Quantum Max Cut on a trivalent cage of 3 triangles, 3 pentagons and 1 hexagon, with weights

On 10 qubits, hᵢⱼ = (1 − SWAPᵢⱼ)/2 projects on a singlet. Bound the top eigenvalue λ of Σ w hᵢⱼ over the 15 edges:
w = 3 on 1–2, 3–4
w = 2 on 1–7, 2–3, 2–4, 4–5, 5–9, 7–8, 8–9, 8–10, 9–10
w = 1 on 1–6, 3–10, 5–6, 6–7

Bounds are rounded outwards (lower ones down, upper ones up). Percentages come from the printed bounds, and the share of λ that the matching achieves is rounded down.

Any state's score bounds λ from below. A maximum cut, {1,3,5,8} | {2,4,6,7,9,10}, misses 2–4, 6–7, 9–10, and scores 23/2 as a product state. Singlets on the matching 1–2, 3–4, 5–9, 6–7, 8–10 leave 1/4 on the other edges, and score 11 + 17/4 = 15.25.

From above, a star of d edges has Σh ≤ (d+1)/2, so the positive parts of 2⟨h⟩ − 1 form a fractional matching. Its dual, yᵢ + yⱼ ≥ w with y = 3 on {4}, 2 on {2} and 1 on {1,5,7,8,9,10} (0 elsewhere), gives λ ≤ (28 + 11)/2 = 19.5.

Squares of Hermitian operators are nonnegative, and expand by h² = h and {hᵢⱼ, hᵢₖ} = (hᵢⱼ + hᵢₖ − hⱼₖ)/2.
  (10 − 8h₁,₂ − 2h₁,₆ − 3h₁,₇)² = 100 − 76h₁,₂ − 25h₁,₆ − 36h₁,₇ − 8h₂,₆ − 12h₂,₇ − 3h₆,₇, weight 12
  (3 − 2(h₃,₄ + h₃,₁₀))² = 9 − 6(h₃,₄ + h₃,₁₀) − 2h₄,₁₀, weight 53
  (8 − 5(h₄,₅ + h₅,₉) − 2h₅,₆)² = 64 − 37.5(h₄,₅ + h₅,₉) − 18h₅,₆ − 5(h₄,₆ + h₆,₉) − 12.5h₄,₉, weight 17
  (10 − 2h₁,₇ − 3h₆,₇ − 8h₇,₈)² = 100 − 25h₁,₇ − 36h₆,₇ − 76h₇,₈ − 3h₁,₆ − 8h₁,₈ − 12h₆,₈, weight 8
  (3 − 2(h₂,₃ + h₂,₄ + h₃,₄))² = 9 − 6(h₂,₃ + h₂,₄ + h₃,₄), weight 106
  (3 − 2(h₈,₉ + h₈,₁₀ + h₉,₁₀))² = 9 − 6(h₈,₉ + h₈,₁₀ + h₉,₁₀), weight 106
The weighted sum is ≥ 0, with constant 12×100 + 53×9 + 17×64 + 8×100 + 106×9 + 106×9 = 5473. Dropping non-edges, each coefficient of −h should reach 318w:
  1–2: 12×76 = 912, short by 42
  1–6: 12×25 + 8×3 = 324
  1–7: 12×36 + 8×25 = 632, short by 4
  2–3: 106×6 = 636
  2–4: 106×6 = 636
  3–4: 53×6 + 106×6 = 954
  3–10: 53×6 = 318
  4–5: 17×37.5 = 637.5
  5–6: 17×18 = 306, short by 12
  5–9: 17×37.5 = 637.5
  6–7: 12×3 + 8×36 = 324
  7–8: 8×76 = 608, short by 28
  8–9: 106×6 = 636
  8–10: 106×6 = 636
  9–10: 106×6 = 636
Since h ≤ 1, λ ≤ (5473 + 86)/318 < 17.4812.

Diagonalization certifies 16.20080 ≤ λ ≤ 16.20081. Measured from the lower end, the stars are 20% off and these squares 7.9%. At level k of a hierarchy, a semidefinite program finds the best sum of squares of degree-k polynomials in Paulis or swaps:
  Pauli level 1 (45 moments): λ ≤ 21.1540, 31% off
  swap level 1 (675 moments, 0.2 s): λ ≤ 16.4879, 1.8% off
  Pauli level 2 (675 moments, 0.3 s): λ ≤ 16.2474, 0.29% off
  swap level 1 plus products of two edges (2363 moments, 4 s): λ ≤ 16.20081, <0.001% off

Uncertified ⟨h⟩ at swap level 1 (in brackets, the top eigenstate): 0.90 (0.96) on 1–2, 0.33 (0.26) on 1–6, 0.47 (0.40) on 1–7, 0.35 (0.29) on 2–3, 0.33 (0.23) on 2–4, 0.81 (0.96) on 3–4, 0.49 (0.24) on 3–10, 0.56 (0.43) on 4–5, 0.58 (0.64) on 5–6, 0.75 (0.76) on 5–9, 0.54 (0.56) on 6–7, 0.79 (0.82) on 7–8, 0.35 (0.19) on 8–9, 0.56 (0.58) on 8–10, 0.57 (0.66) on 9–10. The relaxation puts 12.092 on the 36 pairs within {1…5,7,8,9,10}, where a total spin ≥ 1/2 allows (9 − 1)(9 + 3)/8 = 12. That constraint alone gives 16.4687, closing 7% of the gap. Summed before rounding, the relaxation puts 3.163 on 3–4, 3–10, 4–5, 5–9, 9–10 (unweighted), whose top eigenvalue is ≈ 3.118. That constraint alone gives 16.4774, closing 4% of the gap.

Total spin 5 scores 0. For each lower total spin S, the top eigenvalue, and its bound from swap level 1 with ⟨hS²⟩ = S(S+1)⟨h⟩ imposed:
  S = 4, irrep [9,1], dimension 10 − 1 = 9: 5.350; bound 5.494
  S = 3, irrep [8,2], dimension 45 − 10 = 35: 9.866; bound 10.453
  S = 2, irrep [7,3], dimension 120 − 45 = 75: 13.692; bound 14.086
  S = 1, irrep [6,4], dimension 210 − 120 = 90: 15.673; bound 16.029
  S = 0, irrep [5,5], dimension 252 − 210 = 42: 16.201; bound 16.428
Only S = 0 has a bound reaching λ.

By the printed squares alone, the matching achieves 15.25/17.4812 ≥ 87.2% of λ.